Is there a gap in a qubit chain with the moves 001 ↔ 010 ↔ 100 and 101 ↔ 110?

Each site of an infinite chain has the states |0⟩, |1⟩, and H = Σhᵢ, where hᵢ acts on 3 consecutive sites as 3P₁ + P₂ + P₃, with orthogonal projectors on
P₁: |001⟩ − 3|010⟩ + |100⟩
P₂: 2|101⟩ − |110⟩
P₃: |111⟩
Bound Δ, the infimum of the positive spectrum over all finite defects and domain walls between zero-energy states.

All bounds are rounded outwards (lower ones down, upper ones up). The percentage width comes from the printed bounds, as does the percentage after “at least”, which is rounded down.

The moves conserve the count N(1). Up to period 3, the repeating pattern on which no term acts is 0.

Upper bounds. H maps a finite defect in such patterns only to other shapes and positions of it, and any positive level among these is at least Δ (z is the Bloch phase per step, tried at ±1). A search of hundreds of defects for low levels gave these examples:
- …000 1 000… only hops, in steps of 1. On it 11H = 33 − 18z − 18z⁻¹ + 3z² + 3z⁻². At z = 1 this is 3/11.
- …000 11 000… reaches more than 1000 shapes. Keeping 3, 10, 40, 200, 1000 of them, always adding the narrowest neighbour (widths up to 4, 11, 41, 201, 1001), and minimizing ⟨H²⟩/⟨H⟩, which ignores zero modes, gives Δ ≤ 0.668, 0.00746, 0.00745, 0.00745, 0.00745, the last at z = 1.

On 4 sites, h₁+h₂ splits the strings on which it acts into connected classes:
0001 0010 0100 1000: [[3,−9,3,0], [−9,30,−18,3], [3,−18,30,−9], [0,3,−9,3]]/11, eigenvalues 0 (×2), 15/11, 51/11
0011 0101 0110 1001 1010 1100: [[15,−45,0,15,0,0], [−45,179,−22,−45,0,0], [0,−22,11,0,0,0], [15,−45,0,30,−45,15], [0,0,0,−45,179,−67], [0,0,0,15,−67,26]]/55, characteristic polynomial x²(3025x⁴ − 24200x³ + 52300x² − 16050x + 801), eigenvalues 0 (×2), 0.0621, 0.293, 3.59, 4.06
0111: 1
1011 1101 1110: [[4,−2,0], [−2,5,−2], [0,−2,6]]/5, eigenvalues 2/5, 1, 8/5
1111: 2

On 5 sites, h₁+h₂+h₃ has these classes:
00001 00010 00100 01000 10000: [[3,−9,3,0,0], [−9,30,−18,3,0], [3,−18,33,−18,3], [0,3,−18,30,−9], [0,0,3,−9,3]]/11, eigenvalues 0 (×2), 9/11, 30/11, 60/11
the 10 strings connected to 00011: eigenvalues 0, 0.00141, 0.0173, 0.132, 0.392, …
the 10 strings connected to 00111: eigenvalues 0.104, 0.134, 0.638, 0.810, …
01111: 2
10111 11011 11101 11110: [[9,−2,0,0], [−2,5,−2,0], [0,−2,10,−2], [0,0,−2,11]]/5, characteristic polynomial (x − 2)(25x³ − 125x² + 187x − 79), eigenvalues 0.716, 1.72, 2, 2.56
11111: 3

Lower bounds. Let εₘ be the least nonzero level of m consecutive terms with open ends. Terms more than 2 apart commute, so their products are ≥ 0, and ‖h‖ ≤ 3. Squaring the block and adding its translates, as Knabe did, then gives Δ ≥ (mεₘ − 2² × 3)/(m − 2), which no length below makes positive. More flexibly, a semidefinite program makes Σᵢⱼhᵢhⱼ/(m − |i − j|) − γΣhᵢ/m + Y⊗1 − 1⊗Y ≥ 0 on the block, where Y acts on the excited states of m − 1 terms, within each class of strings that they connect. Over all translates Y cancels and only distant products are missing, so H² ≥ γH and Δ ≥ γ.
m | largest matrix | εₘ ≥ | in the class of | unknowns in Y | γ | seconds
3 | 10 | 0.00141 | 00011 | 21 | fails (≈ −2.8) | 0.03
4 | 20 | 0.00194 | 000011 | 118 | fails (≈ −0.10) | 0.04
5 | 35 | 0.00203 | 0000011 | 462 | fails (≈ −0.0051) | 0.1
6 | 70 | 0.00220 | 00000011 | 1739 | 0.00646 | 3
7 | 126 | 0.00236 | 000000011 | 6512 | 0.00707 | 47
8 | 252 | 0.00249 | 0000000011 | – | not run | 0.2

What mattered at m = 6. Each version of that inequality is limited by a worst block state (uncertified), whose products at distance 0, 1, … add up to about the best γ, in units of its energy. With Y = 0 it has 4, 9, 20, 30, 16, 21% of its energy on successive terms, whereas Y forces equal shares.
version | % of its energy in the leading parts of h | products by distance | γ
Y = 0 | P₁: 98, P₂: 2 | 2.953, −1.192, −2.892, 0.024, 0.001, ≈0 | none
no products beyond distance 2 | P₁: 80, P₂: 20 | 2.601, −1.338, −1.741 | none
full | P₂: 76, P₁: 24 | 1.4726, −1.9228, 0.4563, 0.0003, 0.0001, 0.0001 | 0.00646

So 0.00707 ≤ Δ ≤ 0.00745, a width of 5.1% of the upper bound. The level ε₈ ≤ 0.00250, with <1, 3, 8, 12, 17, 24, 20, 16% of its energy on successive terms, lies at least 64% below Δ: the ends put it inside the bulk gap.